The Hartree–Fock weight in HSiN, from energy moments

HSiN is linear, in the order H–Si–N along z. It has Si–H = 1.49 Å and Si–N = 1.57 Å. Ĥ is the Coulomb Hamiltonian of 10 electrons (12 more are frozen) in 9 orbitals: 5σ² 6σ² 7σ² 2π⁴ of Hartree–Fock (RHF) in cc-pVDZ, and the 4 virtual combinations closest to the STO-3G space. Its rounded integrals define a finite-basis problem, not the continuum one. Energies are in mEh, with totals counted from E(RHF) = −343.798 Eh. The Fock levels are 5σ −1020 (72% on N), 6σ −675 (50% on Si), 7σ −450 (74% on N), 2π −366 (62% on N), 8σ 179 (45% on Si), 3π 202 (63% on Si) and 9σ 782 (61% on Si). Percentages are uncertified weights of orbitals on atoms and, below, of vectors in excitations i → a of the RHF determinant (only the largest are listed).

ψ is the lowest of 1436 ¹A₁ states (in C₂v), with energy E₀. Bound w = |⟨Φ|ψ⟩|², for the RHF determinant Φ, from its Lanczos coefficients a_k (diagonal) and b_k, which encode its energy moments, and a sharp floor under the second level. Bounds are rounded outwards. Widths are taken from the printed bounds; other table entries, intermediate steps and diagnostics use unrounded values.

As exceptions, (V/D)², the share of the variance and the share of the slack come from the printed numbers.

The second ¹A₁ level (90% 2π → 3π), rounded down, is β = 123. A verified Cholesky factorization of Ĥ − β plus a rank-one term proves that only ψ lies below it (this step needs the whole matrix, and is not timed below). So w is Φ's whole weight below 123. These are the heaviest excitations in ψ, each with the norm V and mean energy D of its part of ĤΦ, and the first-order weight (V/D)² (all uncertified):
excitation | coupling V | energy D | (V/D)² | weight in ψ
2π² → 3π² | 259 | 978 | 0.070 | 0.053
7σ 2π → 8σ 3π | 187 | 1064 | 0.031 | 0.020
7σ² → 8σ² | 75 | 968 | 0.0060 | 0.0058
6σ² → 8σ² | 85 | 1131 | 0.0056 | 0.0049
6σ 2π → 8σ 3π | 48 | 860 | 0.0031 | 0.0040

Their V² make up 58% of the variance, b₁² = 448.24². With a₁ = 0, Cantelli's inequality gives w ≥ 123²/(123² + 448.24²) ≈ 0.070. Next, a₂ = 1609.92, so the Ritz values are 804.96 ∓ √(804.96² + 448.24²) = −116.39 and 1726.31. As E₀ is below the first, averaging (Ĥ − 1726.31)² in Φ gives w ≤ (448.24² + 1726.31²)/1842.70² ≈ 0.937 (Gauss). For the other side, the pivots of the Lanczos matrix minus β start from d₁ = −123, with d₂ = 1609.92 − 123 + 448.24²/123 = 3120.4. Closing the chain with a* = β + b₂²/d₂ = 123 + 889.70²/3120.4 = 376.7 makes β an eigenvalue, with the levels −286.2, 123 and 2149.8 (Gauss–Radau) and the lowest eigenvector (1, −0.6385, 0.8570). No spectrum with these moments has less weight below β (Chebyshev–Markov–Stieltjes), so w ≥ 1/(1 + 0.6385² + 0.8570²) ≈ 0.466.

Repeating this for 10 steps (18 ms to find a_k and b_k), the lowest levels also enclose E₀ (Lehmann, Ritz). The last column uses the uncertified w = 0.8745:
k | a_k | b_k | d_k | a* | E₀ ≥ | E₀ ≤ | w ≥ | w ≤ | width/(1 − w)
1 | 0 | 448 | −123 | −1510 | −1633.5 | 0 | 0.070 | 1 | 7.4
2 | 1610 | 890 | 3120 | 377 | −286.3 | −116.3 | 0.466 | 0.937 | 3.8
3 | 2593 | 1368 | 2216 | 967 | −182.3 | −137.8 | 0.711 | 0.906 | 1.6
4 | 3610 | 1988 | 2642 | 1618 | −159.9 | −143.5 | 0.804 | 0.893 | 0.71
5 | 4697 | 2588 | 3078 | 2299 | −153.1 | −145.6 | 0.839 | 0.886 | 0.37
6 | 5880 | 2894 | 3581 | 2462 | −150.2 | −146.6 | 0.857 | 0.882 | 0.20
7 | 4938 | 2115 | 2477 | 1928 | −148.9 | −147.3 | 0.866 | 0.879 | 0.10
8 | 4109 | 2004 | 2181 | 1965 | −148.42 | −147.69 | 0.8698 | 0.8764 | 0.053
9 | 4674 | 2168 | 2709 | 1859 | −148.17 | −147.83 | 0.8720 | 0.8754 | 0.027
10 | 4090 | 1406 | 2231 | 1009 | −148.02 | −147.90 | 0.8735 | 0.8748 | 0.010

At k = 3, 84% of the slack is in the lower bound, whose spectrum puts 0.23 at 123. The true second level has no weight, and the heaviest excited levels have 0.020 at 289 (74% 2π² → 3π²), 0.0078 at 887 (33% 7σ 2π² → 8σ 3π²) and 0.0091 at 910 (30% 7σ 2π² → 8σ 3π²), uncertified. Lowering β to −12 or −94 would leave w ≥ 0.429 or 0.071. Knowing E₀ = −147.94 would give Eckart's w ≥ 123/270.94 ≈ 0.453, and Gordon's w ≤ 1/(1 + (147.94/448.24)²) ≈ 0.902, and then [0.800, 0.885] at k = 2, [0.853, 0.879] at k = 3 and [0.866, 0.877] at k = 4.

Varying Si–N, with new orbitals each time:
Si–N | b₁ | a₂ | b₂ | β | w ≥ (Cantelli) | w at k = 2 | w later | heaviest excitation
1.40 Å | 428 | 1710 | 904 | 165 | 0.129 | [0.560, 0.948] | [0.8960, 0.9005] at k = 8 | 4.2% 2π² → 3π²
1.57 Å | 448 | 1610 | 890 | 123 | 0.070 | [0.466, 0.937] | [0.8720, 0.8754] at k = 9 | 5.3% 2π² → 3π²
1.80 Å | 459 | 1461 | 883 | 34 | 0.005 | [0.251, 0.924] | [0.8213, 0.8246] at k = 11 | 6.8% 2π² → 3π²
2.10 Å | 383 | 1196 | 846 | −40 | none | [0.048, 0.921] | [0.6238, 0.6271] at k = 15 | 9.3% 7σ 2π → 3π 8σ
2.50 Å | 301 | 1045 | 702 | −68 | none | [0, 0.934] | [0.4090, 0.4138] at k = 18 | 20% 7σ 2π → 3π 8σ

So w falls at each step from 1.40 Å to 2.50 Å.